Quantum bond vibrations in a C₁₂H₁₀²⁺ skeleton with one five-membered ring and one six-membered ring

In a Su–Schrieffer–Heeger model without Coulomb terms, 10 π electrons in all, each of spin ½, move on 12 carbon atoms, bonded along 1–2–3–4–5–6–7–8–9–10–6, 2–7, 9–11–12. The one-electron matrix h has −t on each of the 13 bonds, and each t is the coordinate of its own untruncated oscillator, with the potential (t − 1)²/κ and the quantum ω. In units of an unstrained bond's hopping, κ = 0.5 and ω = 0.1. Enclose the ground energy E, counted from the free oscillators' zero-point energy.

Bounds are rounded outwards (lower ones down, upper ones up), and both terms of a bond's energy are rounded so as to lower it. The tables' gaps come from the printed numbers.

At t = 1, det(x + h) = (x³ − x² − 2x + 1)(x⁹ + x⁸ − 10x⁷ − 9x⁶ + 30x⁵ + 20x⁴ − 33x³ − 13x² + 10x + 1). The occupied Hückel levels are −2.412, −1.802, −1.370, −1.187, −0.552, which before rounding give −14.648. A Lewis structure that doubles 1–2, 3–4, 5–6, 7–8, 9–10, at t = 1.5, gives E ≤ −5·2.5 = −12.5.

At any geometry the electrons' energy is at least −tr|X| − 2μ, with X = h − μ, and tr|X| ≤ tr(A + XA⁻¹X)/2 for every matrix A > 0. That is quadratic in the t's, so H lies above a set of softened harmonic oscillators. For μ = 0 and a diagonal A, each atom adds −A/2. A bond gains −ct², with c the mean of 1/A on its two atoms, and its ground energy is −c/(1 − κc) + (ω/2)(√(1 − κc) − 1).
A = 2, as in McClelland's bound, gives E ≥ −12·1 − 13(0.6667 + 0.0067) = −20.7542. Better, take A = 1.4 on the two atoms with one bond, 1.9 on the six atoms with two bonds and 2.3 on the four atoms with three bonds:
one bond of type 1–2: c = 165/266, 1 − κc = 367/532, energy −0.8992 − 0.0085
one bond of type 1–3: c = 185/322, 1 − κc = 459/644, energy −0.8062 − 0.0078
two bonds of type 2–2: c = 10/19, 1 − κc = 14/19, energy −0.7143 − 0.0071
seven bonds of type 2–3: c = 210/437, 1 − κc = 332/437, energy −0.6326 − 0.0065
two bonds of type 3–3: c = 10/23, 1 − κc = 18/23, energy −0.5556 − 0.0058
So E ≥ −(2·1.4 + 6·1.9 + 4·2.3)/2 − 1·0.9077 − 1·0.814 − 2·0.7214 − 7·0.6391 − 2·0.5614 = −20.461.

From above, relaxing the bonds to t = 1 + κp, with p the bond order, moves the levels to −3.04, −2.32, −1.77, −1.58, −0.83, at an elastic cost of 2.231. From the unrounded levels, that determinant gives E ≤ −16.850, and mixing in states with one phonon and one electron–hole pair gives E ≤ −16.897 (30 ms). The unrounded levels' HOMO–LUMO gap goes from 0.107 to 0.330. The tables give upper minus lower bound relative to the upper bound's gain over Hückel, here 2.249. The choice A = |X|, with μ at the Fermi level, makes the inequality exact at one geometry. At the relaxed one its diagonal is 1.19, 2.11, 1.69, 1.78, 1.71, 2.02, 1.87, 1.52, 1.99, 1.42, 1.79, 1.32. The first two rows are worked above, and the last bound is a separate certificate with a full matrix A.
A | E ≥ | gap
a number | −20.7542 | 172%
by number of bonds | −20.461 | 158%
|X| with every t ≈ 1.28 | no bound: the oscillators are unstable | undefined
|X| at the relaxed geometry | no bound: the oscillators are unstable | undefined
optimized (20 ms) | −17.145 | 11%

The optimized A leaves frequencies of 0.27, 0.31, 0.49, 0.57, 0.63, 0.64, 0.69, 0.71, 0.75, 0.81, 0.83, 0.85, 0.86 times ω. Against the determinant it loses 0.295, 22% of that in the potential's minimum and 78% in zero-point energy, while the phonon admixture gains 0.047. Uncertified:
bonds | Hückel p | relaxed t | mean t in the lower bound
1–2 | 0.64 | 1.32 | 1.33
2–3 | 0.46 | 1.21 | 1.24
2–7 | 0.54 | 1.28 | 1.24
3–4 | 0.74 | 1.38 | 1.35
4–5 | 0.59 | 1.28 | 1.30
5–6 | 0.61 | 1.31 | 1.29
6–7 | 0.46 | 1.24 | 1.22
6–10 | 0.53 | 1.26 | 1.26
7–8 | 0.41 | 1.16 | 1.24
8–9 | 0.70 | 1.38 | 1.29
9–10 | 0.35 | 1.17 | 1.22
9–11 | 0.50 | 1.21 | 1.24
11–12 | 0.81 | 1.44 | 1.41

one change | range of relaxed t | E ≥, relaxed A | E ≥, optimized A | E ≤ | gap
ω = 0.03 | as above | unstable | −16.973 | −16.865 | 4.9%
ω = 0.3 | as above | unstable | −17.544 | −16.969 | 25%
ω = 0.5 | as above | unstable | −17.877 | −17.026 | 36%
ω = 1 | as above | unstable | −18.595 | −17.134 | 59%
κ = 0.1 | 1.03 to 1.08 | −15.187 | −15.170 | −15.096 | 17%
κ = 0.2 | 1.07 to 1.17 | −15.719 | −15.671 | −15.545 | 14%
κ = 0.3 | 1.10 to 1.26 | unstable | −16.165 | −15.994 | 13%
κ = 1.2 | 1.29 to 2.12 | unstable | −20.615 | −20.098 | 9.5%
κ = 1.5 | 1.33 to 2.42 | unstable | −22.130 | −21.488 | 9.4%